Two coupled potential curves

(a) A particle on the line with two internal states has H = −d²/dx² + [[V₁, C], [C, V₂]] (ħ²/2m = 1), with V₁ = 4x², V₂ = 4x² − 4x + 4 and C = 3. Enclose its lowest energy E₀.
(b) As in (a), with C = 5.

Bounds are rounded outwards (lower ones down, upper ones up). Gaps and percentages come from the rounded numbers as printed.

(a) Each channel obeys −d²/dx² ≥ W′ − W² with a W of its own. So with Uᵢ = Vᵢ + Wᵢ′ − Wᵢ², H ≥ E if U₁ > E and (U₁ − E)(U₂ − E) ≥ C² everywhere.

The uncoupled oscillators' W₁ = 2x and W₂ = 2x − 1 give the constants 2 and 5, so E₀ ≥ 7/2 − √((3/2)² + 9) = 7/2 − 3√5/2 > 0.1458.

Take W₁ = 23x/12 − 1/6 and W₂ = 23x/12 − 1/2, and E = 1/5. Then
  U₁ − E = 47x²/144 + 23x/36 + 76/45 = (47/144)(x + 46/47)² + 3881/2820
  U₂ − E = 47x²/144 − 25x/12 + 82/15
  (U₁ − E)(U₂ − E) − C² = 2209x⁴/20736 − 611x³/1296 + 6509x²/6480 − 7x/270 + 157/675 = (2209/20736)x²(x − 104/47)² + (1043/2160)(x − 4/149)² + 7786/33525
so E₀ ≥ 1/5 = 0.2.

Upper bound. Put exp(−a(x − bᵢ)²/2) in channel i, with overlap exp(−a(b₁ − b₂)²/4). For a = 2, b₁ = 1/16 and b₂ = 1/4, the channels' energies are 1 + 1 + 1/64 = 129/64 and 1 + 1 + 13/4 = 21/4, and their coupling is 3e^(−9/512). So E₀ ≤ 465/128 − √((207/128)² + 9e^(−9/256)) < 0.2707.

So 0.2000 ≤ E₀ ≤ 0.2707, a gap of 3.7% of the height above the lower adiabatic curve's minimum (1.93). Numerically (uncertified) E₀ ≈ 0.26856. On the same scale the lower bounds 0.1458 and 0.2000 miss it by 6.4% and 3.6%, and the upper by 0.11%.

(b) The uncoupled oscillators' W₁ = 2x and W₂ = 2x − 1 give the constants 2 and 5, so E₀ ≥ 7/2 − √((3/2)² + 25) = 7/2 − √109/2 > −1.7202.

Take W₁ = W₂ = 19x/10 − 7/20, and E = −33/20. Then
  U₁ − E = 39x²/100 + 133x/100 + 1371/400 = (39/100)(x + 133/78)² + 1789/780
  U₂ − E = 39x²/100 − 267x/100 + 2971/400
  (U₁ − E)(U₂ − E) − C² = 1521x⁴/10000 − 2613x³/5000 + 13647x²/20000 + 14543x/20000 + 73241/160000 = (1521/10000)(x² − 67x/39 − 2/3)² + (349/800)(x + 303/698)² + 137567/446720
so E₀ ≥ −33/20 = −1.65.

Take W₁ = 23x/12 − 1/4 and W₂ = 23x/12 − 1/2, and E = −13/8. Then
  U₁ − E = 47x²/144 + 23x/24 + 167/48 = (47/144)(x + 69/47)² + 3131/1128
  U₂ − E = 47x²/144 − 25x/12 + 175/24
  (U₁ − E)(U₂ − E) − C² = 2209x⁴/20736 − 47x³/128 + 10499x²/6912 − 25x/96 + 425/1152 = (2209/20736)x²(x − 81/47)² + (25/544)(x − 17/6)² + 4247x²/3672
so E₀ ≥ −13/8 = −1.625.

For a = 2, b₁ = 1/8 and b₂ = 1/4, the channels' energies are 1 + 1 + 1/16 = 33/16 and 1 + 1 + 13/4 = 21/4, and their coupling is 5e^(−1/128). So E₀ ≤ 117/32 − √((51/32)² + 25e^(−1/64)) < −1.5545.

So −1.6250 ≤ E₀ ≤ −1.5545, a gap of 3.6% of the height above the lower adiabatic curve's minimum (1.94). Numerically (uncertified) E₀ ≈ −1.55584. On the same scale the lower bounds −1.7202, −1.6500 and −1.6250 miss it by 8.5%, 4.9% and 3.6%, and the upper by 0.069%.